A bound from hypervirial identities for a Coulomb-plus-quadratic potential in three dimensions

(a) A particle in three dimensions has H = −∇² + V with V = r²/2 − 4/r (ħ²/2m = 1). E₀ is its lowest energy with angular momentum ℓ = 2. Bound E₀ from below using only the relations between the moments of an eigenstate.
(b) As in (a), with V = r²/2 − 10/r.
(c) As in (a), with V = r²/2 − 16/r.

Bounds are rounded outwards (lower ones down, upper ones up). Gaps and percentages come from the rounded numbers as printed.

(a) Writing ψ = r²Yf(r), with Y a spherical harmonic, makes f a radial function in 7 dimensions, with ∇²f = f″ + 6f′/r and weight r⁶.

In an eigenstate the commutator of H with rⁿ⁺¹ d/dr averages to zero. Eliminating f′² by the equation of motion leaves E⟨rⁿ⟩ = ⟨rⁿV + rⁿ⁺¹V′/(2n + 2)⟩ − (n(n − 5)(n + 5)/(4(n + 1)))⟨rⁿ⁻²⟩. A combination of these reads E⟨w⟩ = ⟨wU⟩, and if its weight w(r) is positive then E ≥ inf U.

Here
  n = 1: E⟨r⟩ = ⟨3r³/4 − 3 + 3/r⟩
The weight w = r gives wU = 3r³/4 − 3 + 3/r, and
  r²(U − 13/20) = 3r⁴/4 − 13r²/20 − 3r + 3 = (3/4)(r² − 4/3)² + (27/20)(r − 10/9)² ≥ 0
so E₀ ≥ 13/20 = 0.65.

Upper bound. The mean energy of any trial state is at least E₀. The state f = e^(−a²r²/2) has ⟨rⁿ⁺²⟩/⟨rⁿ⟩ = (n + 7)/(2a²) and ⟨r⟩ = 16/(5√π·a), and kinetic energy 7a²/2. So ⟨H⟩ = 7a²/2 + 7/(4a²) − 64a/(15√π), which has a minimum near a = 0.942, and a = 9/10 gives E₀ ≤ 567/200 + 175/81 − 96/(25√π) < 2.83.

So 0.65 ≤ E₀ ≤ 2.83, a gap of 70% of the kinetic energy (3.13). Numerically (uncertified) E₀ ≈ 2.789. On the same scale the lower bound misses it by 68%, and the upper by 1.3%.

(b) Here
  n = 1: E⟨r⟩ = ⟨3r³/4 − 15/2 + 3/r⟩
The weight w = r gives wU = 3r³/4 − 15/2 + 3/r, and
  r²(U + 17/4) = 3r⁴/4 + 17r²/4 − 15r/2 + 3 = (3/4)(r² − 1/2)² + 5(r − 3/4)² ≥ 0
so E₀ ≥ −17/4 = −4.25.

Upper bound. Take f = φ = r e^(−3r), so that f′/φ = 1/r − 3. Averaging over the normalized φ², ⟨rⁿ⁺¹⟩/⟨rⁿ⟩ = (n + 9)/6, so ⟨1/r²⟩ = 9/14, ⟨1/r⟩ = 3/4 and ⟨r²⟩ = 5/2. Then
  kinetic = ⟨9 − 6/r + 1/r²⟩ = 9 − 9/2 + 9/14 = 36/7
  potential = ⟨r²/2 − 10/r⟩ = 5/4 − 15/2 = −25/4
and E₀ ≤ 36/7 − 25/4 = −31/28 < −1.107.

So −4.250 ≤ E₀ ≤ −1.107, a gap of 63% of the kinetic energy (4.99). Numerically (uncertified) E₀ ≈ −1.1311. On the same scale the lower bound misses it by 63%, and the upper by 0.48%.

(c) Here
  n = 1: E⟨r⟩ = ⟨3r³/4 − 12 + 3/r⟩
The weight w = r gives wU = 3r³/4 − 12 + 3/r, and
  r²(U + 12) = 3r⁴/4 + 12r² − 12r + 3 = 12(r − 1/2)² + 3r⁴/4 ≥ 0
so E₀ ≥ −12.

Upper bound. The state f = e^(−ar) has ⟨rⁿ⁺¹⟩/⟨rⁿ⟩ = (n + 7)/(2a), and kinetic energy a². So ⟨H⟩ = a² + 7/a² − 16a/3, which has a minimum near a = 2.94, and a = 3 gives E₀ ≤ 9 + 7/9 − 16 = −56/9 < −6.222.

So −12.000 ≤ E₀ ≤ −6.222, a gap of 67% of the kinetic energy (8.59). Numerically (uncertified) E₀ ≈ −6.2465. On the same scale the lower bound misses it by 67%, and the upper by 0.29%.